Two atoms in a one-dimensional trap with a point barrier

Atoms A and B of masses 1 and 1 move on a continuous line, each in a harmonic trap with ħ = ω = 1, at whose centre sits a fixed point barrier C. Pairs repel by gδ(x − x′), with g(AB) = 1, g(AC) = 2 and g(BC) = 5. E is the lowest level of even parity.

Bounds are rounded outwards (lower ones down, upper ones up); a tiny safety margin can shift even round values. Gaps come from the printed numbers.

In mass-scaled coordinates this is a plane oscillator, where a pair of reduced mass μ makes a δ line of strength γ = g√μ: 1√(1/2) = 0.70711 for AB, 2√1 = 2.0000 for AC and 5√1 = 5.0000 for BC. Each ordering fills a wedge of angle φ, with cos²φ = (1/2) × 1/1² = 1/2 (45.00°) for BAC, cos²φ = (1/2) × 1/1² = 1/2 (45.00°) for ABC and φ = 90° for ACB. Free levels are 1, 3, 3, 3, 5, 5, 5, 5, …, and hard cores on all three pairs give 1 + 180°/90.00° in ACB, so 1 ≤ E ≤ 3.

In the free state with (0, 0) quanta along and across AB, √π V = 0.70711 + 2.0000 + 5.0000 ≈ 7.707, so first order estimates 1 + 7.707/√π = 5.348, beyond even the hard-core value.

Weinstein weakens each line by letting it act on only n Hermite modes. With G their free resolvent, each negative eigenvalue of 1/γ + G(ε) is a level lifted above ε. Take ε = 2.23 and the mode exp(−x²/2), which leaves 1.73 for the motion across. On one line G = Γ(−0.615)/2Γ(−0.115) = 0.19952. Between lines √π G = Σⱼ C(2j, j) 4⁻ʲ cos²ʲφ/(2j + 1 − ε):
AB and AC: −1/1.23 + (1/4)/0.77 + (3/32)/2.77 + (5/128)/4.77 + (35/2048)/6.77 + …, so the whole series gives G = −0.24957
AB and BC: −1/1.23 + (1/4)/0.77 + (3/32)/2.77 + (5/128)/4.77 + (35/2048)/6.77 + …, so G = −0.24957
AC and BC: −1/1.23, so G = −0.45869.
On AB, AC and BC, 1/γ + G = [[1.41421 + 0.19952, −0.24957, −0.24957], [−0.24957, 0.50000 + 0.19952, −0.45869], [−0.24957, −0.45869, 0.20000 + 0.19952]], with eigenvalues −0.0081, 1.03 and 1.69. Of one free level under 2.23, none can stay, so E ≥ 2.23. At 2.28, [[1.659, −0.219, −0.219], [−0.219, 0.745, −0.441], [−0.219, −0.441, 0.445]] lifts zero of one, too few.

Rayleigh–Ritz with polynomials in each wedge's polar coordinates gives upper bounds. Gaps are relative to the shift from 1, about 1.54.
n | trial functions | lower | upper | gap | time
1 | 7 | 2.23 | 2.63 | 26% | 0.14 s
2 | 19 | 2.509 | 2.544 | 2.3% | 0.15 s
4 | 61 | 2.5350 | 2.5405 | 0.36% | 0.18 s
8 | 127 | 2.5391 | 2.5405 | 0.091% | 0.28 s
16 | 271 | 2.54008 | 2.54047 | 0.025% | 0.62 s
32 | 433 | 2.54034 | 2.54047 | 0.0084% | 1.3 s
So 2.54034 ≤ E ≤ 2.54047. Eight modes give 2.378 without AB (whose trial ⟨V⟩ is 0.082), 1.967 without AC (whose trial ⟨V⟩ is 0.249) and 1.798 without BC (whose trial ⟨V⟩ is 0.150).

The same methods enclose the other low levels of this symmetry.
level | free | bounds (lower at n = 8) | all cores hard
second | 3 | [3.31558, 3.31571] | 1 + 180°/45.00° ≈ 5.000 in BAC
third | 3 | [4.263913, 4.263942] | 1 + 180°/45.00° ≈ 5.000 in ABC
fourth | 3 | [4.4281, 4.4323] | 3 + 180°/90.00° ≈ 5.000 in ACB
fifth | 5 | [5.000000, 5.000001] | 1 + 360°/90.00° ≈ 5.000 in ACB
sixth | 5 | [5.27224, 5.27251] | 3 + 180°/45.00° ≈ 7.000 in BAC

Scaling all couplings:
g(AB), g(AC), g(BC) | lower at n = 16 | upper
0.1, 0.2, 0.5 | 1.372606 | 1.372624
0.5, 1, 2.5 | 2.15427 | 2.15458
2, 4, 10 | 2.78807 | 2.78837
10, 20, 50 | 2.96054 | 2.96071